Intermediate Hamiltonians for a sum of inverse powers

In the continuum in three dimensions, H = −∇² + V(r) (ħ = 1, mass ½), with V(r) = −4/r + 0.5/r^(3/2). Bound the lowest level E with ℓ = 0 and with ℓ = 1, by splitting off a solvable Coulomb Hamiltonian H₀ and projecting the rest on N functions. Errors, in brackets, are relative to the binding energy.

Bounds are rounded outwards (lower ones down, upper ones up), and the Sturmians' κ and Z in the safe direction. Errors come from the printed numbers.

Write H = H₀ + W with W > 0. By Cauchy–Schwarz, W ≥ Σ|i⟩(B⁻¹)ᵢⱼ⟨j| for any N functions, where Bᵢⱼ = ⟨i|1/W|j⟩. Bazley takes H₀'s lowest eigenstates, so the levels are bounded below by those of an N×N matrix, but capped at the first level of H₀ that is left out. Ritz's upper bound uses ⟨i|W|j⟩ in place of B⁻¹. Integrals and eigenvalues are enclosed in interval arithmetic, and errors are measured from the middle of a validated node count's interval. The tables give that matrix's lowest eigenvalue, the cap, and the resulting bounds.

For ℓ = 0, −2.614430 < E < −2.614429, and the next level is between −0.7669 and −0.7668. The base potential −4/r leaves W = 0.5/r^(3/2). H₀'s levels begin −4, −1 and −4/9, and its first two reduced radial functions are r e^(−2r) and (1 − r)r e^(−r). In the first, ⟨1/W⟩ = 105√π/128 ≈ 1.453966, whose inverse 0.687774 replaces ⟨W⟩ = √π ≈ 1.77245. For N = 2, with normalized functions, B ≈ [[1.453966, −0.9380016], [−0.9380016, 11.05217]] and B⁻¹ ≈ [[0.727613, 0.0617528], [0.0617528, 0.0957209]].
N | matrix's lowest | cap | lower | Ritz | lower, next level
1 | −3.312 | −1 | −3.32 (27%) | −2.22 (15%) | −1.000 (30%)
2 | −3.274 | −4/9 | −3.28 (25%) | −2.36 (9.7%) | −0.903 (18%)
3 | −3.263 | −1/4 | −3.27 (25%) | −2.39 (8.6%) | −0.894 (17%)
4 | −3.259 | −0.16 | −3.26 (25%) | −2.39 (8.6%) | −0.891 (16%)
6 | −3.256 | −4/49 | −3.26 (25%) | −2.40 (8.2%) | −0.889 (16%)

The deeper base −23/r, tuned for N = 6, has the levels −529/4, −529/16 and −529/36. In its lowest state, ⟨1/W⟩ ≈ 0.00641875, whose inverse 155.794 replaces ⟨W⟩ = 23(76 + √23 √π)/8 ≈ 242.939. For N = 2, with normalized functions, B ≈ [[0.00641875, −0.00247990], [−0.00247990, 0.0265194]] and B⁻¹ ≈ [[161.633, 15.1148], [15.1148, 39.1217]].
N | matrix's lowest | cap | lower | Ritz | lower, next level
1 | 23.54 | −529/16 | −33.1 (1170%) | 111 (4350%) | −33.1 (4220%)
2 | −1.370 | −529/36 | −14.7 (462%) | 0.42 (116%) | −14.7 (1820%)
3 | −2.751 | −529/64 | −8.27 (216%) | −2.37 (9.3%) | −8.27 (978%)
4 | −2.797 | −5.29 | −5.29 (102%) | −2.51 (4.0%) | −5.29 (590%)
6 | −2.798 | −529/196 | −2.80 (7.1%) | −2.515 (3.8%) | −2.70 (252%)
The cap sets the lower bound on E at N = 1, 2, 3 and 4.

Bound Coulomb states are not complete, but the Sturmians Sₙ, which are r e^(−κr) times Laguerre polynomials orthonormal in the weight 1/r, are. With a base −Z/r, they make H₀ + κ² diagonal, with entries 2κ(n + 1) − Z for n = 0, 1, …. Projecting W on Sₙ/r then proves E ≥ −κ² if that diagonal plus B⁻¹ is positive, and no omitted entry is negative. Any Z ≥ 4 keeps W positive, and Z is taken about as large as the omitted entries allow. The Ritz column uses its own κ, at which −κ² is its result. For N = 1, κ = 1.6211 and Z = 6.4 give the entries −3.1578 and 0.0844, and B⁻¹ ≈ 3.157894 lifts the first to 0.000094. For N = 2, κ = 1.6181 and Z = 9.7 give the entries −6.4638, −3.2276 and 0.0086. Then B ≈ [[0.15443835, −0.0063950802], [−0.0063950802, 0.15730663]], and the sum [[0.0221942, 0.263679], [0.263679, 3.14013]] has determinant 0.00017.
N | κ | Z | lower | Sturmian Ritz | time
1 | 1.6211 | 6.4 | −2.628 (0.52%) | −2.569 (1.7%) | 40 ms
2 | 1.6181 | 9.7 | −2.6183 (0.15%) | −2.6062 (0.31%) | 90 ms
3 | 1.61748 | 12.9 | −2.6163 (0.072%) | −2.6111 (0.13%) | 0.1 s
4 | 1.61726 | 16 | −2.6156 (0.045%) | −2.6126 (0.070%) | 0.2 s
6 | 1.61709 | 22 | −2.61499 (0.021%) | −2.61368 (0.029%) | 0.4 s
From below, one Sturmian beats the best result with six bound states.

For ℓ = 1, −0.82454044 < E < −0.82454043, and the next level is between −0.3834 and −0.3833. With the base −4/r, H₀'s levels begin −1, −4/9 and −1/4, and its first two reduced radial functions are r²e^(−r) and (1 − r/3)r²e^(−2r/3). In the first, ⟨1/W⟩ = 3465√2 √π/1024 ≈ 8.48190, whose inverse 0.117898 replaces ⟨W⟩ = 5√2 √π/64 ≈ 0.195830. For N = 2, with normalized functions, B ≈ [[8.48190, −4.93229], [−4.93229, 33.1123]] and B⁻¹ ≈ [[0.129079, 0.0192271], [0.0192271, 0.0330643]].
N | matrix's lowest | cap | lower | Ritz | lower, next level
1 | −0.8821 | −4/9 | −0.883 (7.1%) | −0.804 (2.5%) | −0.445 (16%)
2 | −0.8717 | −1/4 | −0.872 (5.8%) | −0.814 (1.3%) | −0.411 (7.2%)
3 | −0.8683 | −0.16 | −0.869 (5.4%) | −0.8160 (1.0%) | −0.407 (6.2%)
4 | −0.8668 | −1/9 | −0.867 (5.1%) | −0.8168 (0.94%) | −0.406 (5.9%)
6 | −0.8654 | −1/16 | −0.866 (5.0%) | −0.8174 (0.87%) | −0.404 (5.4%)

The deeper base −14/r, tuned for N = 6, has the levels −49/4, −49/9 and −49/16. In its lowest state, ⟨1/W⟩ ≈ 0.0675420, whose inverse 14.8056 replaces ⟨W⟩ = 35/2 + 35√7 √π/128 ≈ 18.7823. For N = 2, with normalized functions, B ≈ [[0.06754196, −0.02461432], [−0.02461432, 0.1722913]] and B⁻¹ ≈ [[15.6188, 2.23137], [2.23137, 6.12291]].
N | matrix's lowest | cap | lower | Ritz | lower, next level
1 | 2.556 | −49/9 | −5.45 (561%) | 6.54 (893%) | −5.45 (1320%)
2 | −0.5818 | −49/16 | −3.07 (272%) | −0.441 (47%) | −3.07 (701%)
3 | −0.81664 | −1.96 | −1.96 (138%) | −0.806 (2.2%) | −1.96 (411%)
4 | −0.82563 | −49/36 | −1.362 (65%) | −0.8232 (0.16%) | −1.362 (255%)
6 | −0.82566 | −49/64 | −0.8257 (0.14%) | −0.8233 (0.15%) | −0.766 (99.8%)
The cap sets the lower bound on E at N = 1, 2, 3 and 4.

With Sturmians, the entries are 2κ(n + 2) − Z. For N = 1, κ = 0.90825 and Z = 5.4 give the entries −1.767 and 0.0495, and B⁻¹ ≈ 1.76703 lifts the first to 0.000030. For N = 2, κ = 0.908071 and Z = 7.2 give the entries −3.567716, −1.751574 and 0.064568. Then B ≈ [[0.28011134, −0.0072038670], [−0.0072038670, 0.28230611]], and the sum [[0.0046374, 0.091159], [0.091159, 1.7930]] has determinant 4.9×10⁻⁶.
N | κ | Z | lower | Sturmian Ritz | time
1 | 0.90825 | 5.4 | −0.82492 (0.046%) | −0.8221 (0.30%) | 40 ms
2 | 0.908071 | 7.2 | −0.824593 (0.0064%) | −0.82430 (0.029%) | 0.1 s
3 | 0.9080501 | 9 | −0.824555 (0.0018%) | −0.824480 (0.0073%) | 0.2 s
4 | 0.9080452 | 10.8 | −0.8245461 (0.00069%) | −0.824518 (0.0027%) | 0.2 s
From below, one Sturmian beats the best result with six bound states.